Certified correlations of the spin-(½, 1) Heisenberg chain with single-ion anisotropy

Each cell n ∈ ℤ has spins aₙ and bₙ of lengths ½ and 1 (ħ = 1), and

H = Σₙ [aₙ·bₙ + bₙ·aₙ₊₁ − 0.25 (bᶻₙ)²].

Bound the mean of O = aᶻₙaᶻₙ₊₁, averaged over n, in every ground state, and then other correlations.

Bounds, including those on probabilities, are rounded outwards (lower ones down, upper ones up). Widths and probabilities come from the printed bounds.

The spectrum of O runs from −0.25 to 0.25. A matrix-product state of bond dimension χ = 32 has energy at most U = −1.6651 per cell. A ground state of H is a trial state for H + tΣₙO, so if that operator's energy is at least L(t), then t⟨O⟩ ≥ L(t) − U.

For t = 0.5, that operator is the sum of the translates of

K = 0.58 a₂·b₂ + 0.42 a₃·b₃ + 0.42 b₁·a₂ + 0.58 b₂·a₃ + 0.03 (bᶻ₁)² − 0.31 (bᶻ₂)² + 0.03 (bᶻ₃)² + 0.5 aᶻ₂aᶻ₃.

The lowest sectors of K begin at −1.630 for total Sᶻ = 0, −1.629 for ±1 and −1.632 for ±2. So ⟨O⟩ ≥ (−1.632 + 1.6651)/0.5 ≥ 0.066.

For t = −1, take

K = 0.58 a₂·b₂ + 0.42 a₃·b₃ + 0.42 b₁·a₂ + 0.58 b₂·a₃ + 0.1 (bᶻ₁)² − 0.45 (bᶻ₂)² + 0.1 (bᶻ₃)² − aᶻ₂aᶻ₃.

The lowest sectors of K begin at −1.819 for total Sᶻ = 0, −1.802 for ±1 and −1.822 for ±2. So ⟨O⟩ ≤ (−1.822 + 1.6651)/(−1) ≤ 0.157.

Averaged over translations, any state's density matrix on the consecutive sites b₁, a₂, b₂, a₃, b₃, a₄, b₄ (written b₁…b₄) has equal marginals on its first and last five spins. Minimizing the energy over all such matrices, at round values of t picked with hindsight from the optimization below, gives:

t | L(t) | ⟨O⟩
−0.5 | −1.731 | ≤ 0.132
−0.2 | −1.6904 | ≤ 0.127
−0.1 | −1.6781 | ≤ 0.130
0.1 | −1.6551 | ≥ 0.100
0.2 | −1.6445 | ≥ 0.103
0.5 | −1.617 | ≥ 0.096

With t optimized for each side, and shown rounded, the interval closes as follows. Each row rests on separate certificates, which are not printed. Widths are fractions of the operator's spectral range.

best cluster tried of each length, by L(0) | L(0) | best t (lower, upper) | ⟨O⟩ | width | time
a₁…b₂ | −1.702 | 1.0, −1.38 | 0.046 to 0.174 | 26% | 0.1 s
b₁…b₃ | −1.676 | 0.569, −0.61 | 0.076 to 0.148 | 14% | 0.2 s
a₁…b₃ | −1.6708 | 0.43, −0.46 | 0.087 to 0.139 | 10% | 0.4 s
b₁…b₄ | −1.6663 | 0.20, −0.20 | 0.103 to 0.127 | 4.8% | 6 s

Without any U, b₁…b₄ allows −0.25 to 0.25; with U = −1.24999 (χ = 1), −0.109 to 0.25; with U = −1.6607 (χ = 2), 0.089 to 0.140.

The same method bounds other means. The last two columns, from the density matrix that gives L(0) and from the trial state, are uncertified.

operator | spectral range | proved on b₁…b₄ | width | at L(0) | trial state
aₙ·bₙ | 1.5 | −0.753 to −0.697 | 3.7% | −0.726 | −0.726
(bᶻₙ)² | 1 | 0.838 to 0.869 | 3.1% | 0.854 | 0.856
aᶻₙbᶻₙ | 1 | −0.363 to −0.329 | 3.4% | −0.346 | −0.348
aˣₙbˣₙ + aʸₙbʸₙ | 1.414 | −0.406 to −0.352 | 3.8% | −0.380 | −0.377
aᶻₙaᶻₙ₊₁ | 0.5 | 0.103 to 0.127 | 4.8% | 0.115 | 0.116
aˣₙaˣₙ₊₁ + aʸₙaʸₙ₊₁ | 1 | 0.065 to 0.087 | 2.2% | 0.076 | 0.072
bᶻₙbᶻₙ₊₁ | 2 | 0.632 to 0.701 | 3.5% | 0.667 | 0.671
bˣₙbˣₙ₊₁ + bʸₙbʸₙ₊₁ | 2.828 | 0.176 to 0.237 | 2.2% | 0.207 | 0.195
aᶻₙbᶻₙ₊₁ | 1 | −0.287 to −0.240 | 4.7% | −0.264 | −0.266

These averages over n have consequences. The spins aₙ and bₙ are entangled for at least some n, as −0.697 < −0.5, the limit for separable states. The spin bₙ has z component 0 with mean probability 13.1 to 16.2%.